The best shape of cluster for the ionic Hubbard model on the dice lattice at n = 1/3

Spin-½ electrons move on an infinite two-dimensional lattice with sites A, B and C in each cell. Each cell's bonds, with the far end's cell offset in brackets, are A–B, B–A(1,0), C–A(1,0), B–A(0,1), C–A(0,1), C–A(1,1). Coordination numbers are 6 for A, and 3 for B and C.

  H = −Σ_bonds t T_ij + Σ_sites [U d_i + ε n_i],

with T_ij = Σ_σ (c†_iσ c_jσ + h.c.), n_i = n_i↑ + n_i↓ and d_i = n_i↑ n_i↓. Here t = 1 and U = 8; ε = 0.5 on A; ε = −0.5 on B and C. There are n = 1/3 electrons per site, or 1 per cell, and e is the ground-state energy per site.

Which of these clusters of five sites gives the highest lower bound on e? Sites are named by position, so B10 is site B of cell (1,0).
  (a) A00 B00 A01 B01 A10
  (b) A00 B00 C00 A01 B01
  (c) A01 B01 A10 B10 A11
  (d) B00 C00 A01 B10 A11
  (e) B01 C01 C10 A11 B11
  (f) A00 B00 C00 A01 A10
  (g) B00 C00 A01 B01 A10

Bounds are rounded outwards (lower ones down, upper ones up), and a tiny safety margin can shift even round values. Gaps come from the printed numbers.

Averaging a ground state over the lattice's symmetries keeps its energy and gives equivalent terms equal means. The equivalent sites are B ~ C. So if a cluster operator h has the same total coefficient, for each type of term, as one cell of H − μ Σ n_i, then 3e − μ = ⟨h⟩, which is at least the lowest level λ of h over all sectors of particle number and Sᶻ. Each bound has its own best μ, and a cluster's means refer to a mixture of the lowest states of h with the right density. A cell has six bonds, so with the sites numbered as listed, equal weights are:
cluster | bonds | shape | weight of a bond | of a site (A, B)
(a) | 12 23 25 34 | tree | 3/2 | 1/3, 1
(b) | 12 24 34 45 | tree | 3/2 | 1/2, 2/3
(c) | 12 25 34 45 | path | 3/2 | 1/3, 1
(d) | 13 23 25 45 | path | 3/2 | 1/2, 2/3
(e) | 14 24 34 45 | star | 3/2 | 1, 1/2
(f) | 12 24 25 34 35 | 4-ring, one dangling site | 6/5 | 1/3, 1
(g) | 13 15 23 25 34 | 4-ring, one dangling site | 6/5 | 1/2, 2/3

Upper bounds come from trial states. Uncorrelated sites, filled at random so as to minimize just the on-site terms, have energy −1/6. A Hartree–Fock state in a tripled cell (local spins up to 0.09, hardly any net spin) gives e ≤ −0.8208. Separate strips holding 5/6 of the bonds, in matrix-product states of bond dimension 120, give e ≤ −0.8409. A gap is the distance from a lower bound to −0.8409, relative to the energy −1/6 + 0.8409 ≈ 0.6742 gained over the uncorrelated sites.

Each bound is at its best μ. N lists the particle numbers in one optimal mixture, with uncertified probabilities.
cluster | equal weights | optimized weights | gap | N | seconds
(a) | −1.4266 | −1.2953 | 67% | 1 (0.18), 2 (0.82) | 0.1
(b) | −1.4240 | −1.2997 | 68% | 1 (0.29), 2 (0.71) | 0.1
(c) | −1.3515 | −1.3065 | 69% | 1 (0.17), 2 (0.83) | 0.1
(d) | −1.3592 | −1.3068 | 69% | 1 (0.295), 2 (0.705) | 0.1
(e) | −1.2952 | −1.2952 | 67% | 1 (0.42), 2 (0.58) | <0.1
(f) | −1.3386 | −1.2937 | 67% | 1 (0.18), 2 (0.82) | 0.1
(g) | −1.3418 | −1.2963 | 68% | 1 (0.29), 2 (0.71) | 0.1

Cluster (f) is best after optimization, while with equal weights (e) is best. Reweighting helps (a) most, by 0.1313.

The weights of (d), at μ = −3.33, round to
  h = −1.72(T_13 + T_45)/2 − 4.28(T_23 + T_25)/2 + 8(d_3 + d_5)/2 + 3.86(d_1 + d_4)/2 + 12.14 d_2 + 3.83(n_3 + n_5)/2 + 1.63(n_1 + n_4)/2 + 4.03 n_2.
With 0, 1, 2, … electrons the lowest levels are about 0.00, −0.592, −0.589, 0.10, 1.32, 3.84, 6.80, 10.93, 16.65, 25.98, 42.98. The proved minimum gives e ≥ [−0.5922 − 3.33]/3 = −1.3074. A separate certificate, not shown, has less rounded coefficients, and its own minimum over all particle numbers gives −1.3068.

For (f), at μ = −3.37, h is the sum over rows of the coefficient times the average of the operators.
operators | equal share | mean at equal shares (uncertified) | optimized coefficient, rounded
T_ij, total −6:
  T_12 | 1/5 | 0.54 | −1.35
  T_24, T_25 | 2/5 | 0.80 | −3.47
  T_34, T_35 | 2/5 | 0.67 | −1.18
d_i on A, total 8:
  d_1 | 1/3 | 0.003 | 1.6
  d_4, d_5 | 2/3 | 0.03 | 6.4
d_i on B and C, total 16:
  d_2 | 1/2 | 0.01 | 13.22
  d_3 | 1/2 | 0.003 | 2.78
n_i on A, total 3.87:
  n_1 | 1/3 | 0.22 | 0.89
  n_4, n_5 | 2/3 | 0.51 | 2.98
n_i on B and C, total 5.74:
  n_2 | 1/2 | 0.35 | 4.58
  n_3 | 1/2 | 0.24 | 1.16
The levels are about 0.00, −0.513, −0.510, 0.49, 2.24, 4.48, 7.80, 12.06, 16.50, 24.86, 43.22. The proved minimum gives e ≥ [−0.5130 − 3.37]/3 ≥ −1.2944. A separate certificate with less rounded coefficients gives −1.2937. Equal weights let ⟨n_4⟩ exceed ⟨n_1⟩ by 0.29, and the optimum brings both to about 0.41.

The gap 0.4528 of (f) splits among the terms of H by the difference of their uncertified means:
term | coefficient per site | mean in the bound | in the best trial state | part of the gap
T_ij | −2 | 0.6668 | 0.4208 | 0.492
d_i on A | 8/3 | 0.0150 | 0.0096 | −0.014
d_i on B and C | 16/3 | 0.0055 | 0.0034 | −0.011
n_i on A | 1/6 | 0.4117 | 0.3714 | −0.007
n_i on B and C | −1/3 | 0.2941 | 0.3143 | −0.007

Two shapes can share H, each adding its own λ. Pairing (f) with (a), (b), (c), (d), (e) or (g) gains nothing at this precision.

Result: −1.2937 ≤ e ≤ −0.8409, a gap of 67%. The lower bound comes from the separate certificate for cluster (f). The best mean-field energy found, −0.8208, is too high by 0.0201 to 0.4729.

With U set to zero, the optimized bounds become (a) −1.4241, (b) −1.4241, (c) −1.4241, (d) −1.4241, (e) −1.4241, (f) −1.4241 and (g) −1.4241, so now (a), (b), (c), (d), (e), (f) and (g) tie for best.